Gap of a frustration-free condensate with 4 modes

N bosons with annihilators a, b, c, d have the Hamiltonian H/N, where H = B₁†B₁ + 3B₂†B₂ + 3B₃†B₃ + 2B₄†B₄ + 3B₅†B₅ + B₆†B₆ and
B₁ = 2a² − bc
B₂ = a² − c²
B₃ = ab − 2cd
B₄ = 4ad − b²
B₅ = bc − 2d²
B₆ = cd − d²
Bound the least nonzero level Δ as N → ∞.

All bounds are rounded outwards (lower ones down, upper ones up). The percentage width comes from the printed bounds.

H is a sum of positive terms hᵢⱼ, one for each pair of particles. On monomials in the creation operators it acts by differentiation, and is an integer matrix. Two particles: H = [[14,0,−2,−6,0,0], [0,3,0,0,−6,0], [−4,0,4,0,0,−12], [−6,0,0,6,0,0], [0,−6,0,0,13,−2], [0,0,−6,0,−1,26]] on a²,ab,bc,c²,cd,d²; H = [[32,−16], [−8,4]] on ad,b²; and H = 0 on any other pair. So a pair term has norm 36.

Upper bounds. A condensate φ on which every B vanishes has zero energy. Move one boson to an eigenvector of the weighted sum of ∇B∇Bᵀ/|φ|². That state is an eigenstate of H/N up to an error of order 1/√N, so each nonzero eigenvalue x is at least Δ. For example, by amplitudes a:b:c:d,
1:2:1:1 has [[72,−30,−32,20], [−30,39,2,−50], [−32,2,41,−13], [20,−50,−13,93]]/7, x(49x³ − 1715x² + 16498x − 41844) = 0, so Δ ≤ 4.031.

Lower bounds. H² sums products of pair terms that coincide (≥ 0), share one particle (T) or are disjoint (R ≥ 0). If T + tR ≥ κH for n particles and some fixed t, averaging over the n-subsets of N particles gives T + tR(n − 3)/(N − 3) ≥ κH(N − 2)/(n − 2). For large N the left side is at most H², so Δ ≥ κ/(n − 2).

Lower bounds on Δ as n grows. Knabe's version uses only the n-particle gap ε and the pair term's norm, and the other columns are κ/(n − 2):
n | largest matrix | gap ε of H ≥ | Knabe (ε − 36)/(n − 2) | t = 0 | t = 1 | t = 100 | seconds
3 | 20 | 0.2741 | none | fails (≈ −28) | fails (≈ −28) | fails (≈ −28) | 0.02
4 | 35 | 0.7883 | none | fails (≈ −13) | fails (≈ −12) | fails (≈ −3.8) | 0.02
5 | 56 | 1.438 | none | fails (≈ −7.8) | fails (≈ −6.4) | 3.24 | 0.03
7 | 120 | 3.122 | none | fails (≈ −4.4) | fails (≈ −2.2) | 3.85 | 0.05
10 | 286 | 6.734 | none | fails (≈ −2.4) | fails (≈ −0.015) | 3.940 | 0.3

So 3.940 ≤ Δ ≤ 4.031, a width of 2.3% of the upper bound. A worst state (uncertified) at n = 10, t = 100 has mean composition 14:53:19:14%, against 14.3:57.1:14.3:14.3% for the best condensate above.